Charge transfer with four strictly correlated electrons on 8 sites of a face-centred cubic lattice

A finite lattice model has four electrons, at most one per site. With coordinates in units of 1/√2, the sites are A (2,1,0), B (3,2,0), C (2,0,1), D (2,2,1), E (2,1,2), F (1,2,2), G (0,3,2), H (1,1,3). The Coulomb pair energy 100/r is rounded to w = 100, 71, 58, 50, 45, 41, 38 at squared distances r² = 1, 2, 3, 4, 5, 6, 7. For 0 ≤ x ≤ 0.9 the mean occupations are ρ = A 0.4, B 0.2, C 1 − x, D 0.4, E 0.6, F 0.4, G 0.1 + x, H 0.9. A plan is a mixture of configurations (lists of occupied sites) with these means, and V(x) is the least mean repulsion of any plan.

The pair energies are
    B   C   D   E   F   G   H
A 100 100 100  71  58  41  45
B      58 100  58  50  38  38
C          71 100  58  38  58
D             100 100  58  58
E                 100  50 100
F                     100 100
G                          58

Lower bounds. For a potential u on the sites, let c be the least of repulsion minus summed u over the 70 configurations. Averaging over a plan gives V(x) ≥ c + Σ u_i ρ_i(x), a line of slope u_G − u_C. Each u below is optimal at the stated x, and a configuration that attains c is in brackets.
1. At x = 0, u = (91, 29, 109, 104, 146, 91, 0, 79) has c = 432 − 383 = 49 (ACDH) and Σuρ = 387.9 − 109x, so V ≥ 436.9 − 109x.
2. At x = 0.9, u = (23, 0, 6, 82, 89, 126, 23, 72) has c = 461 − 303 = 158 (ADFH) and Σuρ = 218.9 + 17x, so V ≥ 376.9 + 17x.
3. Lines 1 and 2 cross at x ≈ 0.48, where u = (50, 26, 63, 109, 146, 104, 0, 84) has c = 474 − 389 = 85 (ADEH) and Σuρ = 336.6 − 63x, so V ≥ 421.6 − 63x.
4. Lines 1 and 3 cross at x ≈ 0.33, where u = (83, 26, 96, 109, 146, 104, 0, 84) has c = 419 − 367 = 52 (ACFH) and Σuρ = 382.8 − 96x, so V ≥ 434.8 − 96x.
5. Lines 2 and 3 cross at x ≈ 0.56, where u = (41, 17, 28, 100, 111, 104, 0, 49) has c = 437 − 273 = 164 (ABEF) and Σuρ = 240.1 − 28x, so V ≥ 404.1 − 28x.
6. Lines 1 and 4 cross at x ≈ 0.16, where u = (91, 34, 104, 109, 146, 96, 0, 84) has c = 432 − 388 = 44 (ACDH) and Σuρ = 392.4 − 104x, so V ≥ 436.4 − 104x.
7. Lines 2 and 5 cross at x ≈ 0.60, where u = (24, 0, 8, 83, 91, 128, 24, 73) has c = 461 − 308 = 153 (ADFH) and Σuρ = 224.7 + 16x, so V ≥ 377.7 + 16x.

Upper bounds. At both ends, and wherever the highest line changes, a plan attains it:
x = 0: 0.3 ACFH + 0.3 CDEH + 0.1 ACEH + 0.1 BCEF + 0.1 BCEH + 0.1 CDGH costs 0.3·419 + 0.3·487 + 0.1·474 + 0.1·424 + 0.1·412 + 0.1·341 = 436.9.
Lines 1 and 6, x = 0.5/5 = 0.1: 0.3 ACFH + 0.3 CDEH + 0.1 AEGH + 0.1 BCEF + 0.1 BCEH + 0.1 CDGH costs 0.3·419 + 0.3·487 + 0.1·365 + 0.1·424 + 0.1·412 + 0.1·341 = 426.
Lines 6 and 4, x = 1.6/8 = 0.2: 0.3 CDEH + 0.2 ACFH + 0.2 AEGH + 0.1 BCEF + 0.1 BCFH + 0.1 CDGH costs 0.3·487 + 0.2·419 + 0.2·365 + 0.1·424 + 0.1·362 + 0.1·341 = 415.6.
Lines 4 and 3, x = 13.2/33 = 0.4: 0.4 AEGH + 0.2 CDFH + 0.1 BCEF + 0.1 BCFH + 0.1 CDEH + 0.1 CDGH costs 0.4·365 + 0.2·445 + 0.1·424 + 0.1·362 + 0.1·487 + 0.1·341 = 396.4.
Lines 3 and 5, x = 17.5/35 = 0.5: 0.4 AEGH + 0.2 CDFH + 0.1 BCEF + 0.1 BCFH + 0.1 CDGH + 0.1 DEGH costs 0.4·365 + 0.2·445 + 0.1·424 + 0.1·362 + 0.1·341 + 0.1·424 = 390.1.
Lines 5 and 7, x = 26.4/44 = 0.6: 0.3 AEGH + 0.2 BCFH + 0.2 DEGH + 0.1 AEFG + 0.1 CDFH + 0.1 CDGH costs 0.3·365 + 0.2·362 + 0.2·424 + 0.1·420 + 0.1·445 + 0.1·341 = 387.3.
Lines 7 and 2, x = 0.8: 0.3 DEGH + 0.2 AEGH + 0.2 AFGH + 0.1 BCFH + 0.1 BEFG + 0.1 CDGH costs 0.3·424 + 0.2·365 + 0.2·402 + 0.1·362 + 0.1·396 + 0.1·341 = 390.5.
x = 0.9: 0.3 AFGH + 0.3 DEGH + 0.1 AEGH + 0.1 BEFG + 0.1 BEGH + 0.1 CDGH costs 0.3·402 + 0.3·424 + 0.1·365 + 0.1·396 + 0.1·342 + 0.1·341 = 392.2.
Mixing neighbouring plans attains it in between, so V is exact throughout. Its greatest sag below its end-to-end chord is 21.97, and relative to that the largest gap was 30% with 2 lines, 10% with 3, 9.4% with 4, 1.4% with 5 and 0.89% with 6.

At a kink two potentials are optimal, so their difference stops a combination of counts n from fluctuating:
x | slope | in every optimal plan
0.1 | −109 → −104 | 2n(C) + n(AEG) = 3
0.2 | −104 → −96 | n(F) − n(ABC) = −1
0.4 | −96 → −63 | n(AC) = 1
0.5 | −63 → −28 | 35n(FG) + 26n(ABD) = 61
0.6 | −28 → 16 | 41n(FGH) − 3n(CE) = 79
0.8 | 16 → 17 | n(B) − n(CEF) = −1
For any bias b between −28 and 16, V(x) − bx is least at x = 0.6.